Testing second-order perturbation theory for a linear rotor in an axial field

(a) A linear rotor has H = L² + V with V = cos θ, in units of its rotational constant. E₀ is its lowest energy. Let C be the energy through second order in P = V. First order is too high and the second-order term is negative, which suggests E₀ ≥ C. Prove or refute this.
(b) As in (a), with V = 2 cos θ.
(c) As in (a), with V = 3 cos θ.

Bounds are rounded outwards (lower ones down, upper ones up), energy variances are rounded up, and in the proof C is rounded towards E₀. Gaps and percentages come from the rounded numbers as printed.

(a) The ground state has no node, so work among functions of θ alone. Here ∇²ψ = ψ″ + ψ′ cot θ, with weight sin θ. With c = cos θ ∈ [−1, 1], V = c.

Without P = c the state is φ = 1, at energy 0. Averaging over the normalized measure, ⟨cⁿ⁺²⟩/⟨cⁿ⟩ = (n + 1)/(n + 3) and odd moments vanish, so ⟨c²⟩ = 1/3. Then the first order is ⟨c⟩ = 0. The correction gφ solves −∇²g = −c, and matching powers gives g = −c/2. The second order is
  ⟨gP⟩ = ⟨−c²/2⟩ = −1/6
so C = −1/6 < −0.166666.

Let E₁ be the next level in this sector. Without V, level n is n(n + 1). Since
  V + 1 = c + 1 ≥ 0
min–max gives E₁ ≥ 2 − 1 = 1. If E₁ ≥ ρ, then (H − E₀)(H − ρ) ≥ 0, so a state of mean energy η < ρ and variance σ² gives Temple's bounds η − σ²/(ρ − η) ≤ E₀ ≤ η.

For ψ = 1 − 19c/40 + 3c²/40, Hψ = 3c³/40 − c²/40 + c/20 − 3/20. Averaging over the normalized measure, ⟨cⁿ⁺²⟩/⟨cⁿ⟩ = (n + 1)/(n + 3) and odd moments vanish, so ⟨c²⟩ = 1/3, ⟨c⁴⟩ = 1/5 and ⟨c⁶⟩ = 1/7. Then
  ‖ψ‖² = ⟨9c⁴/1600 − 57c³/800 + 601c²/1600 − 19c/20 + 1⟩ = 9/8000 + 601/4800 + 1 = 3379/3000
  (ψ, Hψ) = ⟨9c⁵/1600 − 3c⁴/80 + 29c³/320 − 3c²/50 + 97c/800 − 3/20⟩ = −3/400 − 1/50 − 3/20 = −71/400
  ‖Hψ‖² = ⟨9c⁶/1600 − 3c⁵/800 + 13c⁴/1600 − c³/40 + c²/100 − 3c/200 + 9/400⟩ = 9/11200 + 13/8000 + 1/300 + 9/400 = 1187/42000
so η = (−71/400)/(3379/3000) = −1065/6758 and σ² = (1187/42000)/(3379/3000) − (1065/6758)² < 0.000258. Thus E₀ ≥ −1065/6758 − 0.000258/(1 + 1065/6758) > −0.157814. That exceeds C, so the claim is true here.

So −0.157814 ≤ E₀ ≤ −0.157591, a gap of 0.026% of the zero-point energy (0.842). Numerically (uncertified) E₀ ≈ −0.1576635. On the same scale the lower bound misses it by 0.018%, and the upper by 0.0086%. C ≈ −0.1666667 lies below the numerical E₀ by 1.1% of that scale.

(b) With c = cos θ ∈ [−1, 1], V = 2c.

Without P = 2c the state is φ = 1, at energy 0. Averaging over the normalized measure, ⟨cⁿ⁺²⟩/⟨cⁿ⟩ = (n + 1)/(n + 3) and odd moments vanish, so ⟨c²⟩ = 1/3. Then the first order is ⟨2c⟩ = 0. The correction gφ solves −∇²g = −2c, and matching powers gives g = −c. The second order is
  ⟨gP⟩ = ⟨−2c²⟩ = −2/3
so C = −2/3 < −0.6666.

For real W(θ), integrating ‖ψ′ + Wψ‖² by parts gives H = A†A + U, with A = d/dθ + W and U = V + div W − W², where div W = W′ + W cot θ. As A†A ≥ 0, E₀ ≥ inf U, and a number lies under U if the difference can be written with no negative term. With W = (bc + a) sin θ, U = b²c⁴ + 2abc³ + (a² − b² + 3b)c² + (−2ab + 2a + 2)c − a² − b, and inf U is largest near a = −0.843 and b = −0.135. For W = (−c/10 − 4/5) sin θ,
  div W = −3c²/10 − 8c/5 + 1/10 and W² = −c⁴/100 − 4c³/25 − 63c²/100 + 4c/25 + 16/25
  U = c⁴/100 + 4c³/25 + 33c²/100 + 6c/25 − 27/50
  U + 3/5 = (c + 1)[(27/200)(c + 2/3)² + c²(c/100 + 3/200)] ≥ 0
so E₀ ≥ −3/5 = −0.6. That exceeds C, so the claim is true here.

Upper bound. The mean energy of any trial state is at least E₀. Take ψ = 1 − 2c/3, so that ψ′ = (2/3) sin θ. Averaging over the normalized measure, ⟨cⁿ⁺²⟩/⟨cⁿ⟩ = (n + 1)/(n + 3) and odd moments vanish, so ⟨c²⟩ = 1/3. Then
  norm = ⟨4c²/9 − 4c/3 + 1⟩ = 4/27 + 1 = 31/27
  kinetic = ⟨−4c²/9 + 4/9⟩ = −4/27 + 4/9 = 8/27
  potential = ⟨8c³/9 − 8c²/3 + 2c⟩ = −8/9
and E₀ ≤ (8/27 − 8/9)/(31/27) = −16/31 < −0.5161.

A more flexible state does better. Take ψ = 1 − 9c/10 + c²/4, so that ψ′ = (9/10 − c/2) sin θ. With ⟨c⁴⟩ = 1/5 as well,
  norm = ⟨c⁴/16 − 9c³/20 + 131c²/100 − 9c/5 + 1⟩ = 1/80 + 131/300 + 1 = 1739/1200
  kinetic = ⟨−c⁴/4 + 9c³/10 − 14c²/25 − 9c/10 + 81/100⟩ = −1/20 − 14/75 + 81/100 = 43/75
  potential = ⟨c⁵/8 − 9c⁴/10 + 131c³/50 − 18c²/5 + 2c⟩ = −9/50 − 6/5 = −69/50
and E₀ ≤ (43/75 − 69/50)/(1739/1200) = −968/1739 < −0.5566.

So −0.6000 ≤ E₀ ≤ −0.5566, a gap of 3.0% of the zero-point energy (1.44). Numerically (uncertified) E₀ ≈ −0.55729. On the same scale the lower bound misses it by 3.0%, and the upper bounds −0.5161 and −0.5566 by 2.9% and 0.048%. C ≈ −0.66667 lies below the numerical E₀ by 7.6% of that scale.

(c) With c = cos θ ∈ [−1, 1], V = 3c.

Without P = 3c the state is φ = 1, at energy 0. Averaging over the normalized measure, ⟨cⁿ⁺²⟩/⟨cⁿ⟩ = (n + 1)/(n + 3) and odd moments vanish, so ⟨c²⟩ = 1/3. Then the first order is ⟨3c⟩ = 0. The correction gφ solves −∇²g = −3c, and matching powers gives g = −3c/2. The second order is
  ⟨gP⟩ = ⟨−9c²/2⟩ = −3/2
so C = −3/2 = −1.5.

With W = a sin θ, U = a²c² + (2a + 3)c − a², and inf U is largest near a = −0.952. For W = −sin θ,
  div W = −2c and W² = 1 − c²
  U = c² + c − 1
  U + 5/4 = c² + c + 1/4 = (c + 1/2)² ≥ 0
so E₀ ≥ −5/4 = −1.25. That exceeds C, so the claim is true here.

Upper bound. Take ψ = 1 − c, so that ψ′ = sin θ. Averaging over the normalized measure, ⟨cⁿ⁺²⟩/⟨cⁿ⟩ = (n + 1)/(n + 3) and odd moments vanish, so ⟨c²⟩ = 1/3. Then
  norm = ⟨c² − 2c + 1⟩ = 1/3 + 1 = 4/3
  kinetic = ⟨−c² + 1⟩ = −1/3 + 1 = 2/3
  potential = ⟨3c³ − 6c² + 3c⟩ = −2
and E₀ ≤ (2/3 − 2)/(4/3) = −1.

A more flexible state does better. Take ψ = 1 − 5c/4 + c²/2, so that ψ′ = (5/4 − c) sin θ. With ⟨c⁴⟩ = 1/5 as well,
  norm = ⟨c⁴/4 − 5c³/4 + 41c²/16 − 5c/2 + 1⟩ = 1/20 + 41/48 + 1 = 457/240
  kinetic = ⟨−c⁴ + 5c³/2 − 9c²/16 − 5c/2 + 25/16⟩ = −1/5 − 3/16 + 25/16 = 47/40
  potential = ⟨3c⁵/4 − 15c⁴/4 + 123c³/16 − 15c²/2 + 3c⟩ = −3/4 − 5/2 = −13/4
and E₀ ≤ (47/40 − 13/4)/(457/240) = −498/457 < −1.0897.

So −1.2500 ≤ E₀ ≤ −1.0897, a gap of 8.4% of the zero-point energy (1.91). Numerically (uncertified) E₀ ≈ −1.09267. On the same scale the lower bound misses it by 8.2%, and the upper bounds −1.0000 and −1.0897 by 4.9% and 0.16%. C = −1.5 lies below the numerical E₀ by 21% of that scale.